Interstitial ordering on the pyrochlore lattice, with V₁, V₂, V₃, W₁ and W₂

The infinite pyrochlore lattice has sites (0,0,0), (1,1,0), (1,0,1), (0,1,1), repeated with periods (2,2,0), (2,0,2) and (0,2,2), with metric R² = x² + y² + z². Each site has an occupation n = 0 or 1, and H = Σ V nᵢnⱼ + Σ W nᵢnⱼnₖ, counting each pair once, with couplings labelled by symmetry class. The particles model guest atoms in the octahedral sites of a spinel framework, ignoring any lower symmetry of the host. W₁ acts on every image of the equilateral triangle (0,0,0), (1,1,0), (1,0,1) (2 per site). W₂ acts on every image of the triangle (−1,−1,0), (0,0,0), (1,0,1) (6 per site).

class | R² | example | pairs per site
1 | 2 | (0,0,0) to (1,1,0) | 3
2 | 6 | (0,0,0) to (2,−1,1) | 6
3 | 8 | (0,0,0) to (−2,2,0), no site at its midpoint | 3

Bound the least energy per site E₀ at each filling θ from 0 to 1/3, for (V₁, V₂, V₃, W₁, W₂) = (10, −5, 10, 4, 2) and (12, 12, 3, 4, −6).

With spatial averages θ = ⟨n⟩, P = ⟨nᵢnⱼ⟩ and T = ⟨nᵢnⱼnₖ⟩, the energy per site is E = 3V₁P₁ + 6V₂P₂ + 3V₃P₃ + 2W₁T₁ + 6W₂T₂. An inequality that holds in every state of a small cluster can be averaged over all the cluster's symmetry images. That makes it a linear constraint on these moments in any configuration, periodic or not. Below, a, b, c, … are the values on a cluster's sites, in order, and brackets give the classes of their pairs. Coexisting domains of two structures attain the chord between their points (θ, E). Kanamori's method proves a chord to be E₀ by writing E minus the chord as a sum of nonnegative terms.

For (10, −5, 10, 4, 2), E = 30P₁ − 30P₂ + 30P₃ + 8T₁ + 12T₂. A search of periodic cells suggests these structures, with moments (θ, P₁, P₂, P₃, T₁, T₂):
I: the empty lattice; (0, 0, 0, 0, 0, 0); E = 0
II: particles only at (0,0,0), (2,3,1), (3,1,2), (1,2,3), with periods (4,0,0), (0,4,0), (0,0,4) (16-site cell); (1/4, 0, 1/8, 0, 0, 0); E = −15/4
III: particles only at (0,0,−4), (−1,1,−2), (3,1,−2), (1,−2,−1), (2,1,−1), (1,2,−1), (3,−1,0), (0,0,0), (−3,1,0), (0,4,0), (4,4,0), (1,5,0), (0,−3,1), (−3,0,1), (5,0,1), (0,1,1), (3,2,1), (−2,3,1), (1,−1,2), (2,0,2), (−4,2,2), (1,3,2), (5,3,2), (1,−2,3), (4,−1,3), (−1,0,3), (4,3,3), (−1,4,3), (2,5,3), (−2,2,4), (2,2,4), (−1,3,4), (4,4,4), (2,−1,5), (0,1,5), (3,2,5), with periods (6,6,0), (6,0,6), (0,6,6) (108-site cell); (1/3, 1/18, 5/36, 0, 0, 1/81); E = −127/54

On the tetrahedron a (0,0,0), b (−2,2,0), c (0,1,1), d (−2,0,2) [ac in class 1; bc, cd in 2; ab, ad, bd in 3], the integer N = a+b−c+d has ⟨N⟩ = 2θ and ⟨N²⟩ = 4θ − 2P₁ − 4P₂ + 6P₃, so N(N−1) ≥ 0 gives L₁ = θ − P₁ − 2P₂ + 3P₃ ≥ 0.
On the 5-site cluster a (1,1,0), b (2,2,0), c (1,0,1), d (2,0,2), e (0,2,2), add these lines, whose means follow the arrows:
  a + c → 2θ
  −(ab + cd) → −2P₁
  −(ad + ae + bc + ce) → −4P₂
  bd + be + de → 3P₃
  abc + acd → 2T₂
Over 2⁵ states the least sum is 0, so L₂ = 2θ − 2P₁ − 4P₂ + 3P₃ + 2T₂ ≥ 0.
Chord I–II is exact, as E + 15θ = 3L₁ + 6L₂ + 45P₁ + 3P₃ + 8T₁ ≥ 0.
On (0,0,0), (−2,2,0), (−2,0,2) [all pairs in class 3], (a+b+c−1)(a+b+c−2) ≥ 0 gives L₃ = 1 − 3θ + 3P₃ ≥ 0.
On the regular tetrahedron a (0,0,0), b (1,1,0), c (1,0,1), d (0,1,1) [all pairs in class 1], N = a+b+c+d has ⟨N⟩ = 4θ and ⟨N²⟩ = 4θ + 12P₁, so (N−1)(N−2) ≥ 0 gives L₄ = 1 − 4θ + 6P₁ ≥ 0.
Chord II–III is not proved: E − ((151/9)θ − 437/54) = (103/27)L₁ + (151/27)L₂ + (16/27)L₃ + (15/2)L₄ + 8T₁ + (22/27)T₂ ≥ 0 falls 4/27 short, at moments (1/3, 1/18, 5/36, 0, 0, 0) for which no structure was found.

A linear program at fixed θ also bounds E₀, starting from the range that the one-site moment leaves each term alone (Fréchet's inequalities). The table gives its bound at the θ of II and III as larger clusters are admitted, and the worst gap there, relative to the 347/54 by which III beats a random arrangement with the same θ, which has E = 110/27.

θ | 1/4 | 1/3 | gap
each term alone (Fréchet) | −15/2 | −10 | 119%
plus L on ≤ 3 sites | −15/2 | −10 | 119%
plus L on ≤ 4 sites | −5 | −40/9 | 33%
plus L on ≤ 5 sites | −15/4 | −5/2 | 2.3%

For (12, 12, 3, 4, −6), E = 36P₁ + 72P₂ + 9P₃ + 8T₁ − 36T₂. The candidates are:
I: θ = 0, E = 0
IV: particles only at (0,0,0), (2,2,0), (−1,3,0), (1,5,0), (1,−2,3), (−1,0,3), (2,1,3), (0,3,3), with periods (4,4,0), (4,−4,0), (2,0,6) (48-site cell); (1/6, 0, 0, 0, 0, 0); E = 0
V: particles only where x − y − z ≡ 2 mod 4 (4-site cell); (1/4, 0, 0, 1/4, 0, 0); E = 9/4
VI: particles only where z ≡ 0 mod 3 (12-site cell); (1/3, 1/9, 0, 1/9, 0, 0); E = 5

On (−1,−1,0), (0,0,0), (1,0,1) [ab, bc in class 1; abc in T₂], ⟨ab(1−c) + bc(1−a)⟩ = 2P₁ − 2T₂, so L₅ = P₁ − T₂ ≥ 0.
Chord I–IV is exact, as E = 36L₅ + 72P₂ + 9P₃ + 8T₁ ≥ 0.
On a (1,1,0), b (2,2,0), c (1,0,1), d (0,1,1), e (3,2,1), f (2,3,1), g (2,0,2), k (3,1,2), add:
  −2(a + b + c + e + g + k) → −12θ
  2(ab + ac + be + cd + cg + ef + ek + gk) → 16P₁
  2(ae + af + ag + bc + bd + bk + ck + dg + eg + fk) → 20P₂
  2(ak + bg + ce) − 2df → 4P₃
  −2(acd + bef) → −4T₁
  −(abd + abf) − 2(abc + abe + acg + bek + cdg + cgk + efk + egk) → −18T₂
Over 2⁸ states the least sum is −2, so L₆ = 1 − 6θ + 8P₁ + 10P₂ + 2P₃ − 2T₁ − 9T₂ ≥ 0.
Chord IV–V is exact, as E − (27θ − 9/2) = (9/2)L₆ + 27P₂ + 17T₁ + (9/2)T₂ ≥ 0.
On a (1,1,0), b (2,2,0), c (1,0,1), d (0,1,1), e (3,2,1), f (2,3,1), g (2,0,2), k (3,1,2), l (0,2,2), add:
  −(c + d + e + f + g + k + l) − 2(a + b) → −11θ
  2ab + ac + ad + be + bf + cd + cg + dl + ef + ek + gk → 12P₁
  ae + af + ag + al + bc + bd + bk + cl + dg + eg + fk + fl → 12P₂
  ak + bg + bl → 3P₃
  −(acd + bef) → −2T₁
  −(abc + abd + abe + abf + acg + adl + bek + cdg + cdl + cgk + efk + egk) → −12T₂
Over 2⁹ states the least sum is −2, so L₇ = 2 − 11θ + 12P₁ + 12P₂ + 3P₃ − 2T₁ − 12T₂ ≥ 0.
Chord V–VI is exact, as E − (33θ − 6) = 3L₇ + 36P₂ + 14T₁ ≥ 0.
So at chemical potential μ the ground state has θ = 1/6 for 0 < μ < 27 and θ = 1/4 for 27 < μ < 33. At θ = 1/3 the linear program's bound, with Fréchet's inequalities always kept, drops from 5 to 9/2 without L₇. No other single L matters there.

The searches whose results were kept took 2 s.